Weighted clusters for the spin-1 bilinear-biquadratic model on the line graph of the CdSO₄ net, J = (1, 1, 1), b = −2

Spins 1 sit on the infinite line graph of the CdSO₄ net (a site on each of its bonds, with two sites joined if those bonds meet). Its 3D cell has four sites (A1, A2, B1, B2), and B1(−1,0,0) is B1 shifted by (−1,0,0) cells. Each cell's twelve bonds form three symmetry classes:
class 1, J₁ = 1: A1–B1, A1–B1(−1,0,0), A1–B2(0,0,−1), A1–B2(−1,0,−1), A2–B1, A2–B1(0,1,0), A2–B2, A2–B2(0,1,0) (making a connected net)
class 2, J₂ = 1: A1–A1(1,0,0), A2–A2(0,1,0) (making chains)
class 3, J₃ = 1: B1–B2, B1–B2(0,0,−1) (making chains)
H = Σ J [Sᵢ·Sⱼ + b (Sᵢ·Sⱼ)²] counts each bond once, with b = −2 and ħ = 1. Bound the ground-state energy per site, e.

Bounds are rounded outwards (lower ones down, upper ones up). Unless stated otherwise, gaps and percentages come from the printed numbers.

Let c₁, c₂, c₃ be the means of ⟨S·S⟩ over each class and q₁, q₂, q₃ those of ⟨(S·S)²⟩ over each class. Then e = 2c₁ + 0.5 c₂ + 0.5 c₃ − 4q₁ − q₂ − q₃. One bond has S·S = −2, −1, 1 at total spin 0, 1, 2, with levels −10, −3, −1. Term by term, e ≥ −3 × 10 = −30.0000.

Any state bounds e from above. These repeat a unit along the given cell vectors, perhaps with commuting or disjoint gates on top, so that interval arithmetic can evaluate them on the infinite lattice.
optimized unit | repeated by | e ≤
four unentangled spins | (1,0,0) (0,1,0) (0,0,1) | −12 + 10⁻⁶
two 10-site clusters | (1,2,1) (1,1,−1) (1,−1,0) | −13.3679
two 10-site clusters joined by five 3-site gates | (1,2,1) (1,1,−1) (1,−1,0) | −13.8292

For Anderson's cluster bound, spread one cell's total couplings, 8 for c₁, 2 for c₂, 2 for c₃, −16 for q₁, −4 for q₂ and −4 for q₃, over the matching terms in a cluster, to make an operator W. Averaged over its symmetry copies, ⟨W⟩ = 4e in the ground state, so e ≥ λ/4 for its lowest eigenvalue λ. The weights can be tuned, and other terms added with weights that cancel over equivalent places, since neither changes that average. These are five of 37 clusters tried with tuned weights, each the best trade-off of bound and simplicity in its size range, except IV, picked as a weaker contrast:
I, B1 with four of its six neighbours: B1, A2, A2(0,−1,0), B2, A1
II, a class-1 bond with four of its eight neighbours: A1, B1, B2, A2, A2(0,−1,0), B2(0,0,−1)
III, a class-1 bond with six of its eight neighbours: A1, B1, A1(1,0,0), B2(0,0,−1), B2, A2, A2(0,−1,0), A1(−1,0,0)
IV, a tetrahedron with four of its twelve neighbours: A2, B1, B2, A2(0,−1,0), A1, A1(1,0,0), A1(0,0,1), A1(1,0,1)
V, a triangle with six of its ten neighbours: A1, B1, A1(1,0,0), B2(0,0,−1), B2, A2, A2(0,−1,0), A1(−1,0,0), A1(2,0,0)

The table has certified lower bounds on e, with the number of free weights in brackets. The gap is from a row's best bound to the best trial state's energy, relative to 5.8292, that state's depth below the infinite-temperature energy −8.
cluster | sites | bonds by class | equal weights | tuned weights | added pair terms | added four-site terms | gap | seconds
I | 5 | 5+1+1 | −17.2517 | −16.6394 (4) | none free | none free | 48% | 0.2
II | 6 | 6+1+2 | −17.6271 | −16.0279 (8) | −16.0255 (10) | −15.8889 (16) | 35% | 0.4
III | 8 | 8+3+2 | −16.4900 | −15.2574 (16) | −15.1735 (24) | −15.1608 (71) | 23% | 15
IV | 8 | 8+3+1 | −16.5154 | −16.2800 (4) | none free | −16.2593 (6) | 42% | 0.7
V | 9 | 8+4+2 | −16.3402 | −15.1103 (12) | −15.0583 (16) | not run | 21% | 5
On V, tuned weights close 49% of the gap from −16.3402 and added pair terms 2.1%. The 6 sites of II beat the 8 of IV by 0.3704.

Number the sites of V from 1 to 9. Each row's terms share its weight evenly.
for | terms | equal weight | mean in a ground state of that W | tuned weight
c₁ | 1–2, 2–3 | 2 | −0.424 | 3.12
c₁ | 1–4, 3–4 | 2 | −1.023 | 5.58
c₁ | 2–6, 2–7 | 2 | −0.759 | −2.68
c₁ | 5–6, 5–7 | 2 | −0.970 | 1.98
c₂ | 1–3 | 0.5 | 0.207 | 5.58
c₂ | 1–8, 3–9 | 1 | −1.028 | −6.08
c₂ | 6–7 | 0.5 | −0.038 | 2.5
c₃ | 2–4 | 1 | −0.007 | 2.27
c₃ | 2–5 | 1 | −0.069 | −0.27
q₁ | 1–2, 2–3 | −4 | 2.033 | −8.33
q₁ | 1–4, 3–4 | −4 | 2.813 | 0.88
q₁ | 2–6, 2–7 | −4 | 2.608 | −9.7
q₁ | 5–6, 5–7 | −4 | 2.903 | 1.15
q₂ | 1–3 | −1 | 1.669 | 1.57
q₂ | 1–8, 3–9 | −2 | 2.684 | −7.46
q₂ | 6–7 | −1 | 2.038 | 1.89
q₃ | 2–4 | −2 | 1.768 | −1.25
q₃ | 2–5 | −2 | 1.976 | −2.75
Equal weights let q₁ be 2.033 on 1–2 but 2.903 on the equivalent 5–6. Tuning gives these two terms the weights −4.2 and 0.58, and both means become 2.327 in a mixture of the tuned W's lowest states. For total Sᶻ = 0, 1, 2, 3, 4, W's lowest levels are −60.4477, −60.4420, −60.1365, −59.4453, −58.4400, and no other sector goes below the least of them. With these rounded weights, interval Cholesky factorization proves W ≥ −60.4477, so e ≥ −15.1120. The table's −15.1103 comes from a separate certificate, with the weights tuned to seven decimals.

That optimum still tells apart operators that the lattice makes equivalent. Added terms equalize the sets (a) and (b) in turn, each the best of up to four tried, using two of the four further free weights.
set | added terms | mean just before its turn | weight
(a) | (S·S)² on 2–8, 2–9 | 1.778 | −1.69
(a) | (S·S)² on 4–8, 4–9 | 2.054 | 1.69
(b) | S·S on 1–5, 3–5 | −0.005 | 0.95
(b) | S·S on 4–6, 4–7 | −0.082 | −0.95
The 18 earlier weights are now 5.34, 2.22, −1.23, 1.67, 6.19, −6.72, 2.53, 0.36, 1.64, −6.3, −1.43, −8.87, 0.6, 2.09, −7.85, 1.76, −2.61, −1.39. With this rounding, W ≥ −60.2580, so e ≥ −15.0645, a gain of 0.0475. With unrounded weights, the two steps bring 82% and 18% of the gain. The table's −15.0583 comes from a separate certificate, with all 16 free weights tuned to seven decimals.

The best lower bound is the table's entry for V with added pair terms, whose certificate isn't printed. So −15.0583 ≤ e ≤ −13.8292, which is 1.8292 to 3.0583 below the unentangled state's −12. Diagonalizing 12 sites with periods (2,1,0) (1,−1,0) (0,1,1) gives an uncertified −14.7042.
uncertified mean | optimum of cluster V | best trial state | difference × coefficient in e
c₁ | −0.4320 | −0.3075 | 0.2490
c₂ | −0.5647 | −0.3015 | 0.1316
c₃ | −0.2513 | −0.3047 | −0.0267
q₁ | 2.3138 | 2.1538 | 0.6400
q₂ | 2.4249 | 2.1442 | 0.2807
q₃ | 2.1061 | 2.1519 | −0.0458
The last column adds up to 1.2288, which differs from cluster V's gap of 1.2291 owing to rounding.

Retuning cluster III, without added terms, at other values of b gives these bounds, beside some of its uncertified means:
b | e ≥ | q₁ | q₂ | q₃
−3.5 | −25.7654 | 2.37 | 2.46 | 2.10
−3 | −22.2603 | 2.37 | 2.46 | 2.09
−2.5 | −18.7572 | 2.37 | 2.46 | 2.08
−1.5 | −11.7642 | 2.36 | 2.46 | 2.06
−1 | −8.2865 | 2.34 | 2.46 | 2.04
0 | −1.7166 | 1.63 | 1.96 | 1.61
Used as a trial state at another b, the original ground state has energy e + (2q₁ + 0.5 q₂ + 0.5 q₃)(b + 2), which can't be below that row's bound. Since e ≤ −13.8292, b = 0 gives 2q₁ + 0.5 q₂ + 0.5 q₃ ≥ (−1.7166 + 13.8292)/2 ≥ 6.056 and b = −3.5 gives 2q₁ + 0.5 q₂ + 0.5 q₃ ≤ (−25.7654 + 13.8292)/(−1.5) ≤ 7.958.